Ising model on the compressed body-centred tetragonal lattice, with J₁, J₂, J₄, W and h

The infinite compressed body-centred tetragonal lattice consists of the integer points (x, y, z) with all three coordinates even or all odd, with metric R² = 2x² + 2y² + z². Each site has a spin σ = ±1, and H = Σ J σᵢσⱼ + Σ W σᵢσⱼσₖ − Σ h σᵢ, counting each pair once, with couplings labelled by symmetry class. W acts on every image of the triangle (0,0,0), (1,1,1), (0,0,2) (4 per site).

class | R² | example | pairs per site
1 | 4 | (0,0,0) to (0,0,2) | 1
2 | 5 | (0,0,0) to (1,1,1) | 4
4 | 12 | (0,0,0) to (2,0,2) | 4

Bound the ground-state energy per site, E₀, for (J₁, J₂, J₄, W, h) = (3, 1, 1, 1, 3), (3, 1, −1, −1, 1) and (5, 1, −1, 1, 8).

With spatial averages M = ⟨σ⟩, C = ⟨σᵢσⱼ⟩ and T = ⟨σᵢσⱼσₖ⟩, the energy per site is E = J₁C₁ + 4J₂C₂ + 4J₄C₄ + 4WT − hM. An inequality that holds in every state of a small cluster can be averaged over all the cluster's symmetry images. That makes it a linear constraint on these moments in any configuration, periodic or not. Below, a, b, c, … are the values on a cluster's sites, in order, and brackets give the classes of their pairs. Each step adds a constraint that the last optimum violates, and minimizes E again. The steps were picked from a wider search, with the final certificate known.

For (3, 1, 1, 1, 3), E = −3M + 3C₁ + 4C₂ + 4C₄ + 4T. Term by term, E ≥ −18 at the moments (M, C₁, C₂, C₄, T) = (1, −1, −1, −1, −1).
On the pair a (0,0,0), b (2,0,2) [in class 4], L₁ = ⟨(1−a)(1−b)⟩ = 1 − 2M + C₄ ≥ 0. It was −2 at the last optimum; now linear programming gives E ≥ −15 at (0, −1, −1, −1, −1).
On the triangle a (0,0,0), b (1,1,1), c (2,0,2) [ab, bc in class 2; ac in 4], ⟨(a+b+c)²⟩ = 3 + 4C₂ + 2C₄ ≥ 1, as the sum is odd, so L₂ = 1 + 2C₂ + C₄ ≥ 0. It was −2; now E ≥ −11 at (0, −1, 0, −1, −1).
On (0,0,0), (1,1,1), (0,0,2) [ac in 1; ab, bc in 2; abc in T], L₃ = ⟨(1−a)(1+b)(1−c)⟩ = 1 − M + C₁ − 2C₂ + T ≥ 0. It was −1; now E ≥ −10 at (1, −1, −1, 1, −1).
On (0,0,0), (1,1,1) [in class 2], L₄ = ⟨(1−a)(1−b)⟩ = 1 − 2M + C₂ ≥ 0. It was −2; now E ≥ −46/5 at (1/5, −1, −3/5, 1/5, −1).
On (0,0,0), (1,1,1), (0,0,2) [ac in 1; ab, bc in 2], (a+b+c)² ≥ 1 gives L₅ = 1 + C₁ + 2C₂ ≥ 0. It was −6/5; now E ≥ −26/3 at (1/3, −1/3, −1/3, −1/3, −1).
The certificate is E + 26/3 = 4L₂ + (23/9)L₃ + (2/9)L₄ + (4/9)L₅ + (13/9)(1 + T), in which no term is negative. From above, a search of periodic cells suggests σ = −1 only where z ≡ 0 mod 3 (3-site cell). Per cell 2 of 3, 8 of 12 and 8 of 12 pairs are antiparallel, which matches the optimum, so E₀ = −26/3.
Relative to the ordering energy (a uniformly random configuration’s energy minus this one’s), 26/3, the gap went 108%, 73%, 27%, 15%, 6.2%, 0, and dropping one constraint reopens it to 21% (L₂), 27% (L₃) or 6.2% (L₅). Dropping just L₄ costs nothing. For general couplings the multipliers are 4J₄ on L₂, (4J₁ − 8J₂ + 16J₄ + h)/9 on L₃, (4J₂ + 4h − 2J₁ − 8J₄)/9 on L₄, (5J₁ + 8J₂ − 16J₄ − h)/9 on L₅ and (8J₂ + 36W − 4J₁ − 16J₄ − h)/9 on (1 + T). Varying J₂ alone, the proof holds for 1/2 ≤ J₂ ≤ 31/8.

For (3, 1, −1, −1, 1), E = −M + 3C₁ + 4C₂ − 4C₄ − 4T. With L₁ to L₅, E ≥ −23/2 at (1/2, −1, 0, 1, 1).
On (0,0,0), (0,0,2) [in class 1], L₆ = ⟨(1−a)(1−b)⟩ = 1 − 2M + C₁ ≥ 0. It was −1; now E ≥ −11 at (0, −1, 0, 1, 1).
On the sites of L₃, L₇ = ⟨(1−a)(1−b)(1−c)⟩ = 1 − 3M + C₁ + 2C₂ − T ≥ 0. It was −1; now E ≥ −32/3 at (−1/3, −1, 0, 1, 1).
On the sites of L₆, L₈ = ⟨(1+a)(1+b)⟩ = 1 + 2M + C₁ ≥ 0. It was −2/3; now E ≥ −10 at (−1/3, −1/3, −1/3, 1, 1).
On a (0,0,0), b (2,0,0), c (1,−1,1), d (1,1,1), e (0,0,2) [ae in 1; ac, ad, bc, bd, ce, de in 2; ab, cd in a further class 3, with R² = 8; be in 4], ⟨(a−b+c+d+2e+1)²⟩ = 9 + 8M + 4C₁ + 8C₂ − 4C₄ ≥ 1, so L₉ = 2 + 2M + C₁ + 2C₂ − C₄ ≥ 0. It was −2/3; now E ≥ −48/5 at (−1/5, −3/5, 0, 1, 1).
On the sites of L₃, L₁₀ = ⟨(1+a)(1−b)(1+c)⟩ = 1 + M + C₁ − 2C₂ − T ≥ 0. It was −4/5; now E ≥ −46/5 at (−1/5, −1/5, −1/5, 1, 1).
On a (1,1,−1), b (0,0,0), c (2,0,0), d (1,1,1), e (0,0,2), add these lines, whose means follow the arrows:
  −d → −M
  be → C₁
  ab + ac → 2C₂
  −2ce → −2C₄
  −(abd + acd + bde) → −3T
Over 2⁵ states the least sum is −3, so L₁₁ = 3 − M + C₁ + 2C₂ − 2C₄ − 3T ≥ 0. It was −12/5; now E ≥ −7 at (0, −1, 0, 1, 0).
The certificate is E + 7 = (2/3)L₅ + (1/6)L₈ + (4/3)L₁₁ + (5/6)(1 + C₁) + (4/3)(1 − C₄). Take σ = −1 only where x + y + z ≡ 0, 1 mod 4 (4-site cell). Per cell 4 of 4, 8 of 16 and 0 of 16 pairs are antiparallel, which matches the optimum, so E₀ = −7.
Relative to the ordering energy, 7, the gap went 64%, 57%, 52%, 43%, 37%, 31%, 0, and dropping one constraint reopens it to 31% (L₁₁). Dropping just L₅ or L₈ costs nothing. As C₂ = (1/2)L₅ − (1/2)(1 + C₁), any configuration within ε of E₀ has −(3/5)ε ≤ C₂ ≤ (3/4)ε.

For (5, 1, −1, 1, 8), E = −8M + 5C₁ + 4C₂ − 4C₄ + 4T. With L₁ to L₁₁, E ≥ −41/3 at (1/3, −1/3, −1/3, 1, −1).
On the sites of L₉, ⟨(a−b+c+d+2e−1)²⟩ = 9 − 8M + 4C₁ + 8C₂ − 4C₄ ≥ 1, so L₁₂ = 2 − 2M + C₁ + 2C₂ − C₄ ≥ 0. It was −2/3; now E ≥ −23/2 at (0, −1/2, −1/4, 1, −1).
On the sites of L₃, L₁₃ = ⟨(1+a)(1+b)(1+c)⟩ = 1 + 3M + C₁ + 2C₂ + T ≥ 0. It was −1; now E ≥ −57/5 at (1/5, −1/5, −1/5, 1, −1).
On the sites of L₁₁, add:
  d → M
  be → C₁
  ab + ac → 2C₂
  −2ce → −2C₄
  abd + acd + bde → 3T
Over 2⁵ states the least sum is −3, so L₁₄ = 3 + M + C₁ + 2C₂ − 2C₄ + 3T ≥ 0. It was −12/5; now E ≥ −10 at (1/2, 0, 0, 1, −1/2).
The certificate is E + 10 = L₄ + (7/2)L₆ + (1/8)L₇ + (11/8)L₁₄ + (5/4)(1 − C₄). Take σ = −1 only where x + y + z ≡ 0 mod 4 (4-site cell). Per cell 2 of 4, 8 of 16 and 0 of 16 pairs are antiparallel, which matches the optimum, so E₀ = −10.
Relative to the ordering energy, 10, the gap went 37%, 15%, 14%, 0, and dropping one constraint reopens it to 10% (L₄) or 14% (L₁₄). Dropping just L₆ or L₇ costs nothing. The simpler choice of σ = −1 only where z ≡ 0 mod 3 (3-site cell) has moments (1/3, −1/3, −1/3, −1/3, −1), so the certificate's nonzero term is 1 − C₄ = 4/3, and it lies (5/4)·(4/3) = 5/3 above the lower bound.

The searches whose results were kept took 0.8 s.